Proving Temple's hypothesis for ¹Σ⁺, ³Σ⁺ and ³Π in LiHe₂⁵⁺ (line with spacings R and 2R, R = 1 bohr)

Two electrons move in the continuum around fixed nuclei: Li, He(1) and He(2) lie on a line in that order, with spacings R and 2R, where R = 1. In atomic units Ĥ = h₁ + h₂ + 1/r₁₂, with h = −∇²/2 − 3/r_Li − 2/r_He(1) − 2/r_He(2). Energies omit the nuclear repulsion, 6/1 + 4/2 + 6/3 = 10. The point group is C∞v, of whose rotations about the z axis only multiples of 45° are used to sort the states. In each of the sectors ¹Σ⁺ (totally symmetric), ³Σ⁺ and ³Π (transforming like x), the levels are E₀ ≤ E₁ ≤ …, with each multiplet counted once. How much repulsion must a bound on E₁ keep for Temple's inequality to bound E₀?

Bounds are rounded outwards (lower ones and ρ down, upper ones up). Gaps and widths come from the printed numbers, and the gaps are rounded up.

For a normalized ψ of K symmetrized correlated Gaussians, λ = ⟨Ĥ⟩ is an upper bound and r = (Ĥ − λ)ψ is the residual. If λ < ρ ≤ E₁, then (Ĥ − E₀)(Ĥ − ρ) ≥ 0, which gives Temple's E₀ ≥ λ − ‖r‖²/(ρ − λ). Even with half its kinetic energy, h is certified to stay above −13.4. So with T the electrons' kinetic energy and any s > 0, Ĥ + c ≥ (T + s)/2 for c = 26.8 + s/2. Dividing the product by Ĥ + c discounts the residual's short wavelengths, and gives the weighted bound E₀ ≥ λ − μ(ρ + c)/(ρ − λ) for a certified μ ≥ 2⟨r|(T + s)⁻¹|r⟩. Both norms are rounded up far enough to cover the rounding of λ.

The states of h below −1.6 are counted by the eigenvalues above 1 of its Birman–Schwinger kernel. Expanding that in 1518 Sturmians, with a bound on the rest, shows that eigenvalue number 18 is at most 0.977, so there are only 17: 7×σ + 4×π + δ. Gaussian orbitals |i⟩ approximate those, and 4×σ + 2×π more, marked °, allow for correlation. Bounds on their residuals prove h ≥ Σ eᵢ|i⟩⟨i| − 1.6(1 − P), where P projects on all 25. These are the main ones used below, with their radius about the centre of charge, their mean inverse distance from each kind of centre (which shows where they sit) and their e:

orbital | √⟨r²⟩ | ⟨1/r_Li⟩ | ⟨1/r_He(1)⟩ | ⟨1/r_He(2)⟩ | e
1σ | 1.13 | 2.75 | 1.29 | 0.36 | −7.368
2σ | 0.948 | 1.34 | 1.99 | 0.52 | −5.065
3σ | 1.88 | 0.42 | 0.63 | 1.94 | −4.001
1π | 1.47 | 0.90 | 0.89 | 0.39 | −3.317
4σ | 2.0 | 0.80 | 0.69 | 0.42 | −2.796
2π | 2.0 | 0.55 | 0.58 | 0.57 | −2.361
5σ | 1.9 | 0.72 | 0.75 | 0.76 | −2.269
6σ | 2.4 | 0.65 | 0.66 | 0.39 | −2.200
3π | 2.8 | 0.48 | 0.53 | 0.36 | −1.821
4π | 2.7 | 0.46 | 0.43 | 0.47 | −1.652
5π° | 1.9 | 1.31 | 0.85 | 0.36 | −0.887
9σ° | 1.9 | 1.95 | 0.99 | 0.70 | −0.868

Without repulsion a configuration has its bare energy, the sum of its e. A state with an electron outside P is only known to lie above −7.368 − 1.6 = −8.968, a ceiling on every bound from these orbitals. Bazley's projection restores part of the repulsion: by Cauchy–Schwarz, 1/r₁₂ is at least the operator that is (Q r₁₂ Q)⁻¹ on a set Q of configurations and 0 elsewhere, so that replacement lowers every level. A bound is set either by an eigenvalue of the matrix inside Q or by something left outside. Q starts from the lowest two configurations. Each later step adds the lowest one outside if that holds the bound down, and otherwise the one that gains most at that step. The first few give a certificate: with their bare energies D on a diagonal and a rounded matrix M ≥ Q r₁₂ Q, completing squares in D + M⁻¹ − x leaves as many negative ones as there are eigenvalues below x. That is done with the exact M⁻¹ and shown rounded, without terms under 0.0005, and rounding M and x can leave it a little below the table's row for the same configurations. The conclusions use each table's last row, and not these short certificates. Each table also shows how far below λ the two bounds on E₀ fall with that ρ, rounded up.

¹Σ⁺ has 11·12/2 (σ⊗σ) + 6·7/2 (π⊗π) + 1·2/2 (δ⊗δ) = 88 configurations. With K = 256 (22 s), λ = −13.1498244, ‖r‖² = 0.332, s = 5, c = 29.3 and μ = 2.87×10⁻⁶.

added to Q | its bare energy | ρ set by | ρ | ρ − λ | Temple gap | weighted gap
nothing |  | 1σ 2σ | −12.433 | 0.7168244 | 0.464 | 0.0000676
(1σ)² | −7.368 − 7.368 = −14.736 | 1σ 2σ | −12.433 | 0.7168244 | 0.464 | 0.0000676
1σ 2σ | −7.368 − 5.065 = −12.433 | Q's matrix | −11.412 | 1.7378244 | 0.192 | 0.0000296
1σ 9σ° | −7.368 − 0.868 = −8.236 | Q's matrix | −11.395 | 1.7548244 | 0.190 | 0.0000293
1σ 5σ | −7.368 − 2.269 = −9.637 | Q's matrix | −11.371 | 1.7788244 | 0.187 | 0.0000290
1σ 6σ | −7.368 − 2.200 = −9.568 | 1σ 3σ | −11.369 | 1.7808244 | 0.187 | 0.0000289
1σ 3σ | −7.368 − 4.001 = −11.369 | Q's matrix | −11.360 | 1.7898244 | 0.186 | 0.0000288
all 88 |  | Q's matrix | −11.307 | 1.8428244 | 0.181 | 0.0000281

Dropping the repulsion already gives ρ > λ. For the first three, with x = −11.397:

rows of M | rows of M⁻¹, to four decimals | diagonal of D + M⁻¹ − x
0.782  −0.168  −0.050 | 1.3307  0.2245  0.0578 | −2.0083
−0.168  1.038  −0.163 | 0.2245  1.0153  0.0991 | −0.0207
−0.050  −0.163  1.783 | 0.0578  0.0991  0.5715 | 3.7325

The quadratic form is about 3.733(v₃ + 0.015v₁ + 0.027v₂)² − 2.009(v₁ − 0.111v₂)² + 0.0014v₂². Outside Q nothing is below 1σ 3σ at −11.369, so E₁ ≥ −11.397, against the table's −11.395.

³Σ⁺ has 11·10/2 (σ⊗σ) + 6·5/2 (π⊗π) = 70 configurations. With K = 256 (22 s), λ = −11.592776, ‖r‖² = 0.518, s = 5, c = 29.3 and μ = 1.35×10⁻⁵.

added to Q | its bare energy | ρ set by | ρ | ρ − λ | Temple gap | weighted gap
nothing |  | 1σ 3σ | −11.369 | 0.223776 | 2.32 | 0.001082
1σ 2σ | −7.368 − 5.065 = −12.433 | 1σ 3σ | −11.369 | 0.223776 | 2.32 | 0.001082
1σ 3σ | −7.368 − 4.001 = −11.369 | Q's matrix | −10.982 | 0.610776 | 0.849 | 0.000405
1σ 5σ | −7.368 − 2.269 = −9.637 | Q's matrix | −10.971 | 0.621776 | 0.834 | 0.000398
2σ 3σ | −5.065 − 4.001 = −9.066 | Q's matrix | −10.966 | 0.626776 | 0.827 | 0.000395
1σ 9σ° | −7.368 − 0.868 = −8.236 | Q's matrix | −10.964 | 0.628776 | 0.824 | 0.000394
1σ 4σ | −7.368 − 2.796 = −10.164 | Q's matrix | −10.962 | 0.630776 | 0.822 | 0.000393
all 70 |  | Q's matrix | −10.951 | 0.641776 | 0.808 | 0.000386

Dropping the repulsion already gives ρ > λ. For the first three, with x = −10.972:

rows of M | rows of M⁻¹, to four decimals | diagonal of D + M⁻¹ − x
1.325  −0.283  −0.128 | 0.7804  0.0911  0.0646 | −0.6806
−0.283  2.711  −0.404 | 0.0911  0.3903  0.0801 | −0.0067
−0.128  −0.404  2.115 | 0.0646  0.0801  0.4920 | 1.8270

The quadratic form is about 1.827(v₃ + 0.035v₁ + 0.044v₂)² − 0.683(v₁ − 0.129v₂)² + 0.0012v₂². Outside Q nothing is below 1σ 4σ at −10.164, so E₁ ≥ −10.972, against the table's −10.971.

³Π has 11·6 (σ⊗π) + 6·1 (π⊗δ) = 72 configurations. With K = 256 (43 s), λ = −9.923943, ‖r‖² = 0.341, s = 5, c = 29.3 and μ = 3.03×10⁻⁵. This ψ also reaches ³Φ, which Bazley's bound puts above −8.968.

added to Q | its bare energy | ρ set by | ρ | ρ − λ | Temple gap | weighted gap
nothing |  | 1σ 2π | −9.729 | 0.194943 | 1.75 | 0.003042
1σ 1π | −7.368 − 3.317 = −10.685 | 1σ 2π | −9.729 | 0.194943 | 1.75 | 0.003042
1σ 2π | −7.368 − 2.361 = −9.729 | Q's matrix | −9.280 | 0.643943 | 0.530 | 0.000943
1σ 5π° | −7.368 − 0.887 = −8.255 | Q's matrix | −9.266 | 0.657943 | 0.519 | 0.000923
1σ 4π | −7.368 − 1.652 = −9.020 | Q's matrix | −9.257 | 0.666943 | 0.512 | 0.000911
1σ 3π | −7.368 − 1.821 = −9.189 | Q's matrix | −9.255 | 0.668943 | 0.510 | 0.000908
2σ 3π | −5.065 − 1.821 = −6.886 | Q's matrix | −9.254 | 0.669943 | 0.509 | 0.000907
all 72 |  | Q's matrix | −9.245 | 0.678943 | 0.503 | 0.000896

Dropping the repulsion already gives ρ > λ. For the first three, with x = −9.267:

rows of M | rows of M⁻¹, to four decimals | diagonal of D + M⁻¹ − x
1.467  −0.270  −0.094 | 0.7028  0.0921  0.0649 | −0.7152
−0.270  2.320  −0.369 | 0.0921  0.4602  0.1158 | −0.0018
−0.094  −0.369  1.541 | 0.0649  0.1158  0.6806 | 1.6926

The quadratic form is about 1.693(v₃ + 0.038v₁ + 0.068v₂)² − 0.718(v₁ − 0.122v₂)² + 0.0010v₂². Outside Q nothing is below 1σ 3π at −9.189, so E₁ ≥ −9.267, against the table's −9.266.

Below, E₀ is enclosed by λ and the smallest gap. Separate Ritz calculations bound E₁ from above. The width of E₀'s enclosure is given relative to the ionization energy (the ion's ground energy, from a separate trial function, less this level's upper bound: −7.366 + 13.149 = 5.783 for ¹Σ⁺, −7.366 + 11.592 = 4.226 for ³Σ⁺, −7.366 + 9.923 = 2.557 for ³Π).

sector | leading configurations of E₀ → E₁ (uncertified) | E₀ | width | E₁ | E₁ − E₀
¹Σ⁺ | (1σ)² (96%) → 1σ 2σ (63%) | [−13.1498525, −13.1498244] | 0.00049% | [−11.307, −11.237] | [1.842, 1.913]
³Σ⁺ | 1σ 2σ (96%) → 1σ 3σ (96%) | [−11.593162, −11.592776] | 0.0091% | [−10.951, −10.941] | [0.641, 0.653]
³Π | 1σ 1π (96%) → 1σ 2π (92%) | [−9.924839, −9.923943] | 0.035% | [−9.245, −9.221] | [0.678, 0.704]

The second Ritz value of ψ's Gaussians, −11.233 in ¹Σ⁺, is above E₁ and would be a false ρ. The lowest triplet is ³Σ⁺, as the same methods give ³Π ≥ −9.924839 and at least −8.968 in every other sector.